Consistent marginals for the XXZ chain

Each site n ∈ ℤ has a spin ½, with Pauli matrices Xₙ, Yₙ, Zₙ, and

H = Σₙ [XₙXₙ₊₁ + YₙYₙ₊₁ + 0.25 ZₙZₙ₊₁].

Bound the ground-state energy per site, e, by requiring a cluster's density matrix to look translation invariant.

Gaps and percentages come from the printed, rounded numbers, unless stated otherwise.

On sites 1…4, sharing each term equally among its copies gives

K = (1/3) (X₁X₂ + X₂X₃ + X₃X₄ + Y₁Y₂ + Y₂Y₃ + Y₃Y₄) + (1/12) (Z₁Z₂ + Z₂Z₃ + Z₃Z₄),

whose translates add up to H. The sectors of K begin at −1.6453 for even parity of the number of steps down from all spins up and −1.119 for odd. The lowest is a root of 192λ³ + 48λ² − 428λ + 21. So e ≥ −1.646 (bounds are verified and rounded outwards). Averaged over translations, the true state has the same reduced density matrix (marginal) on sites 1, 2, 3 and on 2, 3, 4, and minimizing ⟨K⟩ under that condition raises the bound to −1.545. To see what matters, each row below requires one more operator to have the same mean on all its copies in the cluster. Each was picked for its gain and simplicity, from up to 13 tried at that step.

operator | copies' means in the previous optimal density matrix | e ≥ | part of the full gain so far
XₙXₙ₊₁ | −0.91, −0.41, −0.91 | −1.545 | 100%

The multipliers of these conditions add terms that cancel between translates. Rounded, they give the certificate

K′ = 0.25 X₁X₂ + 0.5 X₂X₃ + 0.25 X₃X₄ + 0.25 Y₁Y₂ + 0.5 Y₂Y₃ + 0.25 Y₃Y₄ + 0.0625 Z₁Z₂ + 0.125 Z₂Z₃ + 0.0625 Z₃Z₄.

The sectors of K′ begin at −(1 + √129)/8 ≈ −1.545 for even parity and −1.300 for odd. So e ≥ −1.545.

On sites 1…5, equal shares give −1.4909, and equal marginals on 1…4 and on 2…5 give −1.4504.

operator | copies' means in the previous optimal density matrix | e ≥ | part of the full gain so far | lost if only this row is dropped (from unrounded values)
ZₙZₙ₊₁ | −0.67, −0.38, −0.38, −0.67 | −1.4566 | 85% | under 0.1%
ZₙZₙ₊₂ | 0.066, 0.116, 0.066 | −1.4535 | 92% | under 0.1%
XₙXₙ₊₁ | −0.672, −0.657, −0.657, −0.672 | −1.4529 | 94% | 6%
YₙYₙ₊₁ | −0.686, −0.659, −0.659, −0.686 | −1.4504 | 100% | 6%

Rounded, the multipliers of these conditions give

K″ = 0.2 X₁X₂ + 0.3 X₂X₃ + 0.3 X₃X₄ + 0.2 X₄X₅ + 0.2 Y₁Y₂ + 0.3 Y₂Y₃ + 0.3 Y₃Y₄ + 0.2 Y₄Y₅ + 0.125 Z₂Z₃ + 0.125 Z₃Z₄.

The multiplier of ZₙZₙ₊₂ rounds to zero. The sectors of K″ begin at −1.45151 for even parity and −1.45151 for odd. So e ≥ −1.4516. The last row's −1.4504 uses the multipliers before rounding, in a separate certificate.

Matrix-product states of bond dimension χ give e ≤ −1.349 (χ = 2), −1.376 (χ = 4) and −1.380 (χ = 8 to 32). The best product state found has −1.000, so the correlation energy is about 0.380. The table's three lower bounds impose no condition, equal means for the terms of H, and equal marginals. The gap from the third to −1.380 is given relative to the correlation energy.

cluster | states | no condition | terms of H | marginals | gap | time
1, 2 | 4 | −2.25 | −2.25 | −2.25 | 229% | 0.3 s
1, 2, 3 | 8 | −1.545 | −1.545 | −1.545 | 43% | 0.02 s
1…4 | 16 | −1.646 | −1.545 | −1.545 | 43% | 0.03 s
1…5 | 32 | −1.4909 | −1.4504 | −1.4504 | 19% | 0.03 s
1…6 | 64 | −1.534 | −1.4504 | −1.4504 | 19% | 0.06 s
1…7 | 128 | −1.464 | −1.420 | −1.420 | 11% | 0.4 s

Hence −1.420 ≤ e ≤ −1.380. The lower bound comes from the marginals on sites 1…7, by a separate certificate that is not printed. On sites 1…7, operators outside H add nothing to the digits of −1.420.

uncertified mean | optimum on 4 spins | on 7 | trial state
XₙXₙ₊₁ | −0.704 | −0.650 | −0.635
YₙYₙ₊₁ | −0.704 | −0.650 | −0.633
ZₙZₙ₊₁ | −0.544 | −0.474 | −0.454

The optimum has entropy under 0.01 bits on sites 1…4 but 1.00 on 1, 2, 3, a drop that no translation-invariant state can have. On 1…7 the drop is 0.33 bits.

With coefficient g on O = ZₙZₙ₊₁, equal marginals within sites 1…6 and freshly optimized trial states with χ ≤ 16 give:

g | e ≥ | e ≤ | product state | gap | ⟨O⟩ at the optimum | in the trial state
0.125 | −1.391 | −1.325 | −1.000 | 20% | −0.468 | −0.430
0.25 | −1.4504 | −1.380 | −1.000 | 19% | −0.491 | −0.454
0.375 | −1.514 | −1.438 | −1.000 | 17% | −0.514 | −0.477
0.5 | −1.579 | −1.499 | −1.000 | 16% | −0.536 | −0.500
0.75 | −1.719 | −1.630 | −1.000 | 14% | −0.580 | −0.545